Weighted clusters for the spin-1/2 Heisenberg model on the columnar dimer cubic lattice, J = (1, 0.5, 0.2)

Spins 1/2 sit on the infinite columnar dimer cubic lattice. Its 3D cell has two sites (A1, A2), and A2(−1,0,0) is A2 shifted by (−1,0,0) cells. Each cell's six bonds form three symmetry classes:
class 1, J₁ = 1: A1–A2 (making dimers)
class 2, J₂ = 0.5: A1–A2(−1,0,0) (making dimers)
class 3, J₃ = 0.2: A1–A1(0,1,0), A1–A1(0,0,1), A2–A2(0,1,0), A2–A2(0,0,1) (making sheets)
H = Σ J Sᵢ·Sⱼ counts each bond once, with ħ = 1. Bound the ground-state energy per site, e.

Bounds are rounded outwards (lower ones down, upper ones up), and a tiny safety margin can shift even round values. Gaps and percentages come from the printed numbers.

Let c₁, c₂, c₃ be the means of ⟨S·S⟩ over each class. Then e = 0.5 c₁ + 0.25 c₂ + 0.4 c₃. Adding angular momenta shows c₁ + c₂ ≥ −1 on a two-arm star (A1, A2, A2(−1,0,0)), c₁ + c₃ ≥ −1 on a two-arm star (A1, A2, A1(0,1,0)) and c₁ + 2c₃ ≥ −5/4 on a three-arm star (A1, A2, A1(0,1,0), A1(0,−1,0)). Multiplying by 0.25, 0.1 and 0.15 and summing gives e ≥ −0.5375.

Any state bounds e from above. These repeat a unit along the given cell vectors, perhaps with commuting or disjoint gates on top, so that interval arithmetic can evaluate them on the infinite lattice.
optimized unit | repeated by | e ≤
four unentangled spins | (1,0,0) (0,1,1) (0,1,−1) | −0.2875 + 10⁻⁶
four spins with 12 commuting gates exp(−iθSᶻSᶻ), one a bond, in local axes | (1,0,0) (0,1,1) (0,1,−1) | −0.3948
one 16-site cluster | (1,0,2) (1,0,−2) (0,2,0) | −0.3956
one 16-site cluster joined by four 4-site gates | (1,0,2) (1,0,−2) (0,2,0) | −0.4015

For Anderson's cluster bound, spread one cell's total couplings, 1 for c₁, 0.5 for c₂ and 0.8 for c₃, over the matching terms in a cluster, to make an operator W. Averaged over its symmetry copies, ⟨W⟩ = 2e in the ground state, so e ≥ λ/2 for its lowest eigenvalue λ. The weights can be tuned, and other terms added with weights that cancel over equivalent places, since neither changes that average. These are six of 45 clusters tried with tuned weights, each the best trade-off of bound and simplicity in its size range, except IV, picked as a weaker contrast:
I, A1 with its six neighbours: A1, A2(−1,0,0), A2, A1(0,1,0), A1(0,−1,0), A1(0,0,1), A1(0,0,−1)
II, A1 with its six neighbours and two further sites: A1, A2(−1,0,0), A2, A1(−1,0,0), A2(−2,0,0), A1(0,1,0), A1(0,−1,0), A1(0,0,1), A1(0,0,−1)
III, A1 with its six neighbours and three further sites: A1, A2(−1,0,0), A2, A1(−1,0,0), A1(1,0,0), A2(1,0,0), A1(0,1,0), A1(0,−1,0), A1(0,0,1), A1(0,0,−1)
IV, a class-2 bond with its ten neighbours: A1, A2(−1,0,0), A2, A1(−1,0,0), A1(0,1,0), A1(0,−1,0), A1(0,0,1), A1(0,0,−1), A2(−1,1,0), A2(−1,−1,0), A2(−1,0,1), A2(−1,0,−1)
V, A1 with its six neighbours and six further sites: A1, A2(−1,0,0), A2, A1(−1,0,0), A1(1,0,0), A1(0,1,0), A1(0,−1,0), A1(0,0,1), A1(0,0,−1), A2(0,1,0), A2(0,−1,0), A2(0,0,1), A2(0,0,−1)
VI, a class-1 bond with its ten neighbours and four further sites: A1, A2, A1(1,0,0), A2(−1,0,0), A1(−1,0,0), A2(1,0,0), A1(2,0,0), A2(−2,0,0), A1(0,1,0), A1(0,−1,0), A1(0,0,1), A1(0,0,−1), A2(0,1,0), A2(0,−1,0), A2(0,0,1), A2(0,0,−1)

The table has certified lower bounds on e, with the number of free weights in brackets. The gap is from a row's best bound to the best trial state's energy, relative to that energy's magnitude, 0.4015.
cluster | sites | bonds by class | equal weights | tuned weights | added pair terms | added four-site terms | gap | seconds
I | 7 | 1+1+4 | −0.4544 | none free | none free | none free | 13% | <0.1
II | 9 | 2+2+4 | −0.4606 | −0.4448 (2) | −0.4437 (4) | none free | 11% | 0.1
III | 10 | 3+2+4 | −0.4776 | −0.4405 (3) | −0.4388 (9) | −0.4387 (27) | 9.3% | 0.4
IV | 12 | 2+5+8 | −0.5417 | −0.4458 (1) | none free | none free | 11% | 0.5
V | 13 | 6+2+8 | −0.4908 | −0.4347 (4) | −0.4321 (12) | −0.4321 (130) | 7.6% | 2
VI | 16 | 7+4+8 | −0.4819 | −0.4308 (3) | −0.4301 (8) | not run | 7.1% | 8
On VI, tuned weights close 64% of the gap from −0.4819 and added pair terms 0.87%. The 10 sites of III beat the 12 of IV by 0.0071.

Number the sites of VI from 1 to 16. Each row's terms share its weight evenly.
for | terms | equal weight | mean in a ground state of that W | tuned weight
c₁ | 1–2 | 1/7 | −0.355 | 0.7
c₁ | 3–6, 4–5 | 2/7 | −0.413 | 0.16
c₁ | 9–13, 10–14, 11–15, 12–16 | 4/7 | −0.660 | 0.14
c₂ | 1–4, 2–3 | 0.25 | −0.359 | 0.47
c₂ | 5–8, 6–7 | 0.25 | −0.567 | 0.03
c₃ | 1–9, 1–10, 1–11, 1–12, 2–13, 2–14, 2–15, 2–16 | 0.8 | −0.233 | 0.8
Equal weights let c₁ be −0.660 on 9–13 but −0.355 on the equivalent 1–2. Tuning gives these two terms the weights 0.035 and 0.70, and both means become −0.579 in a mixture of the tuned W's lowest states. For total Sᶻ = 0, 1, 2, 3, 4, W's lowest levels are −0.8615, −0.8596, −0.8376, −0.8019, −0.7536, and no other sector goes below the least of them. With these rounded weights, interval Cholesky factorization proves W ≥ −0.8616, so e ≥ −0.4308.

That optimum still tells apart operators that the lattice makes equivalent. Added terms equalize the set below, the best of up to four tried, using one of the five further free weights.
added terms | mean beforehand | weight
S·S on 1–8, 2–7 | −0.110 | 0.04
S·S on 3–4 | −0.180 | −0.04
The six earlier weights are now 0.73, 0.12, 0.15, 0.49, 0.01, 0.8. With this rounding, W ≥ −0.8603, so e ≥ −0.4302, a gain of 0.0006. The table's −0.4301 comes from a separate certificate, with all eight free weights tuned to seven decimals.

The best lower bound is the table's entry for VI with added pair terms, whose certificate isn't printed. So −0.4301 ≤ e ≤ −0.4015, which is 0.1140 to 0.1426 below the unentangled state's −0.2875. Quantum Monte Carlo on 1200 sites at temperature 1/40 gives an uncertified −0.4092 ± 0.0001, 73% of the way from the lower bound to the upper.
uncertified mean | optimum of cluster VI | best trial state | difference × coefficient in e
c₁ | −0.5795 | −0.5917 | −0.0061
c₂ | −0.2480 | −0.2001 | 0.0120
c₃ | −0.1958 | −0.1391 | 0.0227
The last column adds up to 0.0286, which is cluster VI's gap.

Retuning cluster V, without added terms, at other values of J₃ gives these bounds, beside its uncertified means:
J₃ | e ≥ | c₁ | c₂ | c₃
−0.4 | −0.4975 | −0.51 | −0.31 | 0.20
−0.2 | −0.4253 | −0.61 | −0.25 | 0.14
0 | −0.3911 | −0.71 | −0.15 | −0.01
0.4 | −0.5327 | −0.46 | −0.31 | −0.28
0.6 | −0.6545 | −0.40 | −0.29 | −0.32
1 | −0.9234 | −0.33 | −0.26 | −0.35
Used as a trial state at another J₃, the original ground state has energy e + (2c₃)(J₃ − 0.2), which can't be below that row's bound. Since e ≤ −0.4015, J₃ = 0.6 gives c₃ ≥ (−0.6545 + 0.4015)/0.8 ≥ −0.317 and J₃ = 0 gives c₃ ≤ (−0.3911 + 0.4015)/(−0.4) ≤ −0.026.